Diffusion coefficient of a two-lane exclusion process

Each site of an infinite chain is a rung, with no particle (0), one in the upper (U) or lower (L) lane, or both (2). Strings of adjacent sites change at these rates:
U0 ⇌ 0U: 4 both ways
UL ⇌ 02: 8 both ways
20 ⇌ LU: 8 both ways
2L ⇌ L2: 16 both ways
L0 ⇌ 0L: 1 both ways
LU ⇌ 02: 2 both ways
20 ⇌ UL: 2 both ways
2U ⇌ U2: 4 both ways
U ⇌ L: 1/2 forward, 1/12 back
In equilibrium the sites are independent, and 0, U, L, 2 have probabilities 1/4, 1/12, 1/2, 1/6. Particles are conserved, so there is no gap: if nothing else is conserved, hydrodynamics predicts that a wave of small wave number k relaxes at the rate Dk². Bound the Green–Kubo coefficient D.

Bounds are rounded outwards (lower ones down, upper ones up). Percentages come from the printed bounds, and the one after “at least” is rounded down.

The density is 11/12, and the particle number's variance per site is χ = 59/144. By the Varadhan–Spohn formula, Dχ is the infimum of ΣPc(d + δG)². The sum is over the forward moves, of probability P, rate c and particle displacement d, and δG is the change in any weighted count G of local patterns. G = 0 gives Dχ ≤ (1/48)(4) + (1/24)(8) + (1/24)(8) + (1/12)(16) + (1/8) + (1/24)(2) + (1/24)(2) + (1/72)(4) = 175/72, so D ≤ 350/59.

Upper bounds. Let N count a pattern, with * for any site. Scaling one count optimally removes b²/A, where b = ΣPc·d·δG and A = ΣPc·δG². For G = N(2L) − N(L2), the flux Pc splits by (d, δG), apart from (0, 0), as (0, −1): 5/864, (0, 1): 5/864, (1, −2): 131/864, (1, −1): 277/432, (1, 0): 935/864, (1, 1): 13/24, (1, 2): 1/72. The distinct gains from a pattern of up to 2 sites that contains no 0, alone or less its mirror image:
G | b | A | D ≤
N(UL) | 1/96 | 29/32 | 5.932
N(U2) | −7/144 | 175/648 | 5.911
N(L2) | 3/16 | 71/72 | 5.846
N(LU) − N(UL) | −1/48 | 785/864 | 5.932
N(2U) − N(U2) | 7/72 | 67/108 | 5.896
N(2L) − N(L2) | −3/8 | 401/216 | 5.748
Together, N(2L) − N(L2), N(LU) − N(UL) and N(2U) − N(U2) have A = [[1604,542,−420], [542,785,−432], [−420,−432,536]]/864 and b = (−3/8, −1/48, 7/72). The weights −A⁻¹b = (0.238, −0.225, −0.151) remove b·A⁻¹b, and give D ≤ 5.690.

Lower bounds. Take other reversible rates a, of either sign, on the same moves, such that forward minus backward rates in a window equal h(window less its last site) − h(window less its first). Then ΣPa·δG = 0 for every G, and Cauchy–Schwarz gives Dχ ≥ (ΣPad)²/Σ(Pa²/c).
With each rule padded to 2 sites (an odd extra site goes on the right), take a = 10 for U0→0U, 13 for UL→02, 13 for 20→LU, 16 for 2L→L2, 1 for L0→0L, 4 for LU→02, 4 for 20→UL, 7 for 2U→U2, and otherwise 0. Then h = 10[U] + [L] + 17[2], where brackets test a pattern. So Dχ ≥ (229/72)²/(659/144), and D ≥ 5.395.

Optimizing over all patterns, or all such rates, within a window:
sites | independent choices of a | D ≥ | D ≤ | seconds
2 | 4 | 5.395 | 5.690 | <0.01
3 | 10 | 5.412 | 5.608 | 0.1
4 | 51 | 5.444 | 5.569 | 1
5 | 192 | 5.454 | – | 2

So 5.454 ≤ D ≤ 5.569, a width of 2.1% of the upper bound. The uncorrelated estimate G = 0 is too high by at least 6.5%. With the same rates at other densities (a on 4 sites, G on 3):
density | bound from G = 0 | D ≥ | D ≤
67/308 | 1.922 | 1.856 | 1.871
1/2 | 3.019 | 2.804 | 2.861
19/14 | 10.00 | 9.499 | 9.702
129/76 | 12.63 | 12.36 | 12.49